Ising model on the close-packed bilayer, with J₁, J₁′, W₁, W₂ and h

The infinite close-packed bilayer consists of the integer points (x, y, z) with z = 0 or 1 and x − y ≡ z mod 3, with metric R² = x² + xy + y² + 2z². Each site has a spin σ = ±1, and H = Σ J σᵢσⱼ + Σ W σᵢσⱼσₖ − Σ h σᵢ, counting each pair once, with couplings labelled by symmetry class. W₁ acts on every image of the equilateral triangle (0,0,0), (1,1,0), (−1,2,0) (1 per site). W₂ acts on every image of the equilateral triangle (0,0,0), (1,1,0), (1,0,1) (3 per site).

class | R² | example | pairs per site
1 | 3 | (0,0,0) to (1,1,0), Δz = 0 | 3
1′ | 3 | (0,0,0) to (1,0,1), Δz = ±1 | 3/2

Bound the ground-state energy per site, E₀, for (J₁, J₁′, W₁, W₂, h) = (5, 5, 2, 1, 31), (4, 3, 2, −2, 4) and (−4, 3, −2, 1, 9).

With spatial averages M = ⟨σ⟩, C = ⟨σᵢσⱼ⟩ and T = ⟨σᵢσⱼσₖ⟩, the energy per site is E = 3J₁C₁ + (3/2)J₁′C₁′ + W₁T₁ + 3W₂T₂ − hM. An inequality that holds in every state of a small cluster can be averaged over all the cluster's symmetry images. That makes it a linear constraint on these moments in any configuration, periodic or not. Below, a, b, c, … are the values on a cluster's sites, in order, and brackets give the classes of their pairs. Each step adds a constraint that the last optimum violates, and minimizes E again. The steps were picked from a wider search, with the final certificate known.

For (5, 5, 2, 1, 31), E = −31M + 15C₁ + (15/2)C₁′ + 2T₁ + 3T₂. Term by term, E ≥ −117/2 at the moments (M, C₁, C₁′, T₁, T₂) = (1, −1, −1, −1, −1).
On the pair a (0,0,0), b (1,1,0) [in class 1], L₁ = ⟨(1−a)(1−b)⟩ = 1 − 2M + C₁ ≥ 0. It was −2 at the last optimum; now linear programming gives E ≥ −57/2 at (1, 1, −1, −1, −1).
On (0,0,0), (1,0,1) [in class 1′], L₂ = ⟨(1−a)(1−b)⟩ = 1 − 2M + C₁′ ≥ 0. It was −2; now E ≥ −55/2 at (0, −1, −1, −1, −1).
On the equilateral triangle a (0,0,0), b (1,1,0), c (−1,2,0) [all pairs in class 1], ⟨(a+b+c)²⟩ = 3 + 6C₁ ≥ 1, as the sum is odd, so L₃ = 1 + 3C₁ ≥ 0. It was −2; now E ≥ −137/6 at (1/3, −1/3, −1/3, −1, −1).
On the regular tetrahedron a (2,−1,0), b (0,0,0), c (1,1,0), d (1,0,1) [ab, ac, bc in class 1; ad, bd, cd in 1′], ⟨(a+b+c+d−1)²⟩ = 5 − 8M + 6C₁ + 6C₁′ ≥ 1, so L₄ = 2 − 4M + 3C₁ + 3C₁′ ≥ 0. It was −4/3; now E ≥ −41/2 at (1/2, 0, 0, −1, −1).
On (0,0,0), (1,1,0), (1,0,1) [ab in 1; ac, bc in 1′; abc in T₂], L₅ = ⟨(1−a)(1−b)(1+c)⟩ = 1 − M + C₁ − 2C₁′ + T₂ ≥ 0. It was −1/2; now E ≥ −19 at (1/2, 0, 0, −1, −1/2).
On (0,0,0), (1,1,0), (−1,2,0), add these lines, whose means follow the arrows:
  −(a + b + c) → −3M
  −(ab + ac + bc) → −3C₁
  3abc → 3T₁
Over 2³ states the least sum is −3, so L₆ = 1 − M − C₁ + T₁ ≥ 0. It was −1/2; now E ≥ −18 at (1/2, 0, 0, −1/2, −1/2).
The certificate is E + 18 = (25/8)L₁ + (21/8)L₂ + (29/8)L₄ + 3L₅ + 2L₆, in which no term is negative. From above, a search of periodic cells suggests σ = −1 only at (0,0,0), (0,2,1), with periods (2,2,0), (−2,4,0) (8-site cell). Per cell 12 of 24 and 6 of 12 pairs are antiparallel, which matches the optimum, so E₀ = −18.
Relative to the ordering energy (a uniformly random configuration’s energy minus this one’s), 18, the gap went 225%, 58%, 53%, 27%, 14%, 5.6%, 0, and dropping one constraint reopens it to 12% (L₁), 8.3% (L₂), 27% (L₄), 8.3% (L₅) or 5.6% (L₆). As T₂ = −1/2 − (17/8)L₁ + (7/8)L₂ + (3/8)L₄ + L₅, any configuration within ε of E₀ has −1/2 − (17/25)ε ≤ T₂ ≤ −1/2 + (1/3)ε.

For (4, 3, 2, −2, 4), E = −4M + 12C₁ + (9/2)C₁′ + 2T₁ − 6T₂. With L₁ to L₆, E ≥ −29/2 at (−1/2, −1/3, −1, −1, 1).
On (0,0,0), (1,1,0), (1,0,1) [ab in 1; ac, bc in 1′], (a+b+c)² ≥ 1 gives L₇ = 1 + C₁ + 2C₁′ ≥ 0. It was −4/3; now E ≥ −27/2 at (0, −1/3, −1/3, −1, 1).
On the sites of L₅, L₈ = ⟨(1−a)(1−b)(1−c)⟩ = 1 − 3M + C₁ + 2C₁′ − T₂ ≥ 0. It was −1; now E ≥ −73/6 at (−1/3, −1/3, −1/3, −1, 1).
On (0,0,0), (1,1,0), (−1,2,0) [all pairs in class 1; abc in T₁], L₉ = ⟨(1+a)(1+b)(1+c)⟩ = 1 + 3M + 3C₁ + T₁ ≥ 0. It was −2; now E ≥ −31/3 at (1/3, −1/3, 2/3, −1, 1).
On the sites of L₅, L₁₀ = ⟨(1+a)(1+b)(1−c)⟩ = 1 + M + C₁ − 2C₁′ − T₂ ≥ 0. It was −4/3; now E ≥ −49/6 at (−1/3, −1/3, −1/3, 1, 1).
On the sites of L₄, ⟨(a+b+c+d+1)²⟩ = 5 + 8M + 6C₁ + 6C₁′ ≥ 1, so L₁₁ = 2 + 4M + 3C₁ + 3C₁′ ≥ 0. It was −4/3; now E ≥ −81/10 at (−1/5, −1/5, −1/5, 1/5, 1).
On the regular tetrahedron a (2,−1,0), b (0,0,0), c (1,1,0), d (1,0,1) [ab, ac, bc in class 1; abd, acd, bcd in T₂], ⟨(1−a)(1−b)(1−c)(1−d) + (1+a)(1+b)(1+c)(1−d)⟩ = 2 − 2M + 6C₁ − 6T₂, so L₁₂ = 1 − M + 3C₁ − 3T₂ ≥ 0. It was −12/5; now E ≥ −37/6 at (1/3, −1/3, 1/9, −1, −1/9).
The certificate is E + 37/6 = (1/3)L₅ + (31/12)L₈ + (16/9)L₉ + (5/4)L₁₂ + (2/9)(1 + T₁). Take σ = −1 only where y ≡ 0 mod 3 (6-site cell). Per cell 12 of 18 and 4 of 9 pairs are antiparallel, which matches the optimum, so E₀ = −37/6.
Relative to the ordering energy, 37/6, the gap went 135%, 119%, 97%, 68%, 32%, 31%, 0, and dropping one constraint reopens it to 9.8% (L₈), 22% (L₉) or 31% (L₁₂). Dropping just L₅ costs nothing. For general couplings the multipliers are (3J₁ − 2J₁′ + 4W₂ + h)/6 on L₅, (6J₁ + 5J₁′ + 8W₂ + 2h)/12 on L₈, (6J₁ + 2J₁′ + 5W₂ − h)/9 on L₉, (−J₁′ − 4W₂)/4 on L₁₂ and (9W₁ + h − 6J₁ − 2J₁′ − 5W₂)/9 on (1 + T₁). Varying h alone, the proof holds for 2 ≤ h ≤ 20. Below 2 the structure is beaten by σ = −1 only where x + y ≡ 0 mod 2 (4-site cell), with moments (0, −1/3, −1/3, 0, 0).

For (−4, 3, −2, 1, 9), E = −9M − 12C₁ + (9/2)C₁′ − 2T₁ + 3T₂. With L₁ to L₁₂, E ≥ −43/2 at (3/5, 1, 1/5, 1, −1).
On (0,0,0), (1,1,0), (1,0,1) [ab in class 1; abc in T₂], ⟨(1−a)(1+b)(1−c) + (1+a)(1−b)(1−c)⟩ = 2 − 2M − 2C₁ + 2T₂, so L₁₃ = 1 − M − C₁ + T₂ ≥ 0. It was −8/5; now E ≥ −37/2 at (0, 1, −1, 1, 0).
On the sites of L₆, add:
  a + b + c → 3M
  −(ab + ac + bc) → −3C₁
  −3abc → −3T₁
Over 2³ states the least sum is −3, so L₁₄ = 1 + M − C₁ − T₁ ≥ 0. It was −1; now E ≥ −33/2 at (0, 1, −1, 0, 0).
The certificate is E + 33/2 = 4L₂ + 3L₁₃ + 2L₁₄ + 7(1 − C₁) + (1/2)(1 + C₁′). Take σ = −1 only where z ≡ 0 mod 2 (2-site cell). Per cell 0 of 6 and 3 of 3 pairs are antiparallel, which matches the optimum, so E₀ = −33/2.
Relative to the ordering energy, 33/2, the gap went 30%, 12%, 0, and dropping one constraint reopens it to 25% (L₁₃) or 12% (L₁₄). Dropping just L₂ costs nothing. For general couplings the multipliers are (h − W₁ − 3W₂)/2 on L₂, 3W₂ on L₁₃, −W₁ on L₁₄, W₁ − 3J₁ − 3W₂ on (1 − C₁) and (3J₁′ + W₁ + 3W₂ − h)/2 on (1 + C₁′). Varying h alone, the proof holds for 1 ≤ h ≤ 10. Above 10 the structure is beaten by σ = +1 everywhere, with moments (1, 1, 1, 1, 1).

The searches whose results were kept took 0.9 s.